Quantum bond vibrations in the cation of m-xylylene, C₈H₈⁺

In a Su–Schrieffer–Heeger model without Coulomb terms, 7 π electrons in all, each of spin ½, move on 8 carbon atoms, bonded along 1–2–3–4–5, 2–8–7–6–4. The one-electron matrix h has −t on each of the 8 bonds, and each t is the coordinate of its own untruncated oscillator, with the potential (t − 1)²/κ and the quantum ω. In units of an unstrained bond's hopping, κ = 0.5 and ω = 0.1. Enclose the ground energy E, counted from the free oscillators' zero-point energy.

Bounds are rounded outwards (lower ones down, upper ones up), and both terms of a bond's energy are rounded so as to lower it. The tables' gaps come from the printed numbers.

At t = 1, det(x + h) = x²(x² − 2)(x⁴ − 6x² + 6). The occupied Hückel levels are −2.175, −1.414, −1.126, 0, the last singly, which before rounding give −9.431. A Lewis structure that doubles 2–8, 4–5, 6–7, at t = 1.5, gives E ≤ −3·2.5 = −7.5.

At any geometry the electrons' energy is at least −tr|X| − μ, with X = h − μ, and tr|X| ≤ tr(A + XA⁻¹X)/2 for every matrix A > 0. That is quadratic in the t's, so H lies above a set of softened harmonic oscillators. For μ = 0 and a diagonal A, each atom adds −A/2. A bond gains −ct², with c the mean of 1/A on its two atoms, and its ground energy is −c/(1 − κc) + (ω/2)(√(1 − κc) − 1).
A = 1.9, as in McClelland's bound, gives E ≥ −8·0.95 − 8(0.7143 + 0.0071) = −13.3712. Better, take A = 1.4 on the two atoms with one bond, 1.9 on the four atoms with two bonds and 2.3 on the two atoms with three bonds:
two bonds of type 1–3: c = 185/322, 1 − κc = 459/644, energy −0.8062 − 0.0078
two bonds of type 2–2: c = 10/19, 1 − κc = 14/19, energy −0.7143 − 0.0071
four bonds of type 2–3: c = 210/437, 1 − κc = 332/437, energy −0.6326 − 0.0065
So E ≥ −(2·1.4 + 4·1.9 + 2·2.3)/2 − 2·0.814 − 2·0.7214 − 4·0.6391 = −13.1272.

From above, relaxing the bonds to t = 1 + κp, with p the bond order, moves the levels to −2.80, −1.82, −1.51, 0, at an elastic cost of 1.413. From the unrounded levels, that determinant gives E ≤ −10.841, and mixing in states with one phonon and one electron–hole pair gives E ≤ −10.865 (20 ms). The tables give upper minus lower bound relative to the upper bound's gain over Hückel, here 1.434. The choice A = |X|, with μ at the Fermi level, makes the inequality exact at one geometry, but here μ lies on the half-filled level, so |X| is singular. The first two rows are worked above, and the last bound is a separate certificate with a full matrix A.
A | E ≥ | gap
a number | −13.3712 | 175%
by number of bonds | −13.1272 | 158%
optimized (30 ms) | −11.194 | 23%

The optimized A leaves frequencies of 0.24, 0.26, 0.53, 0.69, 0.70, 0.85, 0.87, 0.88 times ω. Against the determinant it loses 0.353, 58% of that in the potential's minimum and 42% in zero-point energy, while the phonon admixture gains 0.024. Uncertified:
bonds | relaxed t | mean t in the lower bound
1–2, 4–5 | 1.32 | 1.32
2–3, 3–4 | 1.27 | 1.27
2–8, 4–6 | 1.24 | 1.24
6–7, 7–8 | 1.34 | 1.34

one change | range of relaxed t | E ≥, optimized A | E ≤ | gap
ω = 0.03 | as above | −11.083 | −10.848 | 17%
ω = 0.3 | as above | −11.449 | −10.907 | 37%
ω = 0.5 | as above | −11.659 | −10.943 | 47%
ω = 1 | as above | −12.105 | −11.012 | 69%
κ = 0.1 | 1.05 to 1.07 | −9.836 | −9.718 | 41%
κ = 0.2 | 1.10 to 1.14 | −10.183 | −10.005 | 31%
κ = 0.3 | 1.15 to 1.20 | −10.522 | −10.292 | 27%
κ = 1.2 | 1.55 to 1.82 | −13.558 | −12.868 | 20%
κ = 1.5 | 1.68 to 2.03 | −14.587 | −13.728 | 20%